An electron in a spherical cavity with a metal wall: local-energy bounds

In effective atomic units, H = −½∇² − 3/(36 − r²) acts in the 3D continuum region r < 6, with ψ = 0 at r = 6. The potential is the attraction to the electron's image in the grounded wall. Bound E, the lowest level with ℓ = 1, from both sides. Levels are counted within that sector.

Bounds are rounded outwards (lower ones down, upper ones up). Gaps come from the printed numbers.

Put r = 6x and write the radial function as r f(x). On 0 < x < 1,
  Hf = [−(x − x³)f″ − (4 − 4x²)f′ − 6x f]/(72x − 72x³).
The boundary condition is f(1) = 0. If f > 0 inside, E lies between the extremes of the local energy e = Hf/f (Barta). For e to stay finite, f needs f′(0) = 0 and f″(1) = −f′(1).

Degree 3 allows:
  f = (1 − x)(5 + 5x − 4x²) = 5 − 9x² + 4x³,
  f′ = −18x + 12x²,
  f″ = −18 + 24x,
  (72x − 72x³)·Hf = 60x − 72x² − 36x³ + 48x⁴,
  e = (5 + 4x)/(30 + 60x + 6x² − 24x³).
Expand both polynomials in x^j(1 − x)^(3 − j):
j | numerator | denominator | ratio
0 | 5 | 30 | 0.1667
1 | 19 | 150 | 0.1267
2 | 23 | 216 | 0.1065
3 | 9 | 72 | 0.1250
The denominators are positive, so f has no other zero and e is a weighted mean of the ratios. Rows 2 and 0, rounded outwards, prove 0.1064 ≤ E ≤ 0.1667.

Degree 7 does better:
  f = (1 − x)(550 + 550x − 252x² − 251x³ + 43x⁴ + 58x⁵ − 16x⁶) = 550 − 802x² + x³ + 294x⁴ + 15x⁵ − 74x⁶ + 16x⁷,
  f′ = −1604x + 3x² + 1176x³ + 75x⁴ − 444x⁵ + 112x⁶,
  f″ = −1604 + 6x + 3528x² + 300x³ − 2220x⁴ + 672x⁵,
  (72x − 72x³)·Hf = 4720x − 18x² − 11440x³ − 588x⁴ + 10464x⁵ − 610x⁶ − 3552x⁷ + 1024x⁸,
  e = (2360 + 4711x + 1342x² − 2321x³ − 752x⁴ + 512x⁵)/(19800 + 39600x + 10728x² − 18108x³ − 7488x⁴ + 3636x⁵ + 1512x⁶ − 576x⁷).
Expand both polynomials in x^j(1 − x)^(7 − j):
j | numerator | denominator | ratio
0 | 2360 | 19800 | 0.1191919
1 | 21231 | 178200 | 0.1191414
2 | 79168 | 664128 | 0.1192059
3 | 157654 | 1322532 | 0.1192062
4 | 180204 | 1512360 | 0.1191542
5 | 117975 | 989604 | 0.1192144
6 | 40980 | 343728 | 0.1192222
7 | 5852 | 49104 | 0.1191756
Rows 1 and 6 prove 0.1191414 ≤ E ≤ 0.1192222. Subdivision sharpens that to 0.1191745 ≤ E ≤ 0.1192025, with e least near x = 0.10.

The next level in the sector is Δ ≈ 0.536 higher. Polynomials fitted to flatten e about a numerical solution's energy, checked exactly, give:
degree | lower | upper | gap/Δ | seconds
5 | 0.1185 | 0.1199 | 0.0026 | 0.008
7 | 0.119190 | 0.119201 | 2.1e-5 | 0.01
9 | 0.119195392 | 0.119195455 | 1.2e-7 | 0.01

At E ≈ 0.1192 the eigenfunction's series begins 1 − 1.46x² + 0.545x⁴, and f/550 begins 1 − 1.46x² + 0.00182x³ + 0.535x⁴ + 0.0273x⁵. The printed f of degree 7 has ⟨r⟩ ≈ 3.768, against 3.768 for the eigenfunction (both uncertified). Its bounds are 5.2e-5 Δ apart, while its mean energy agrees with E to 1e-8 Δ.

Local-energy bounds on the lowest level at four values of ℓ:
ℓ | lower | upper
0 | −0.00001 | 0.00001
1 | 0.11919 | 0.11920
2 | 0.27919 | 0.27920
3 | 0.47713 | 0.47714
So E lies above the lowest level of ℓ = 0, and below every level of ℓ = 2 and 3.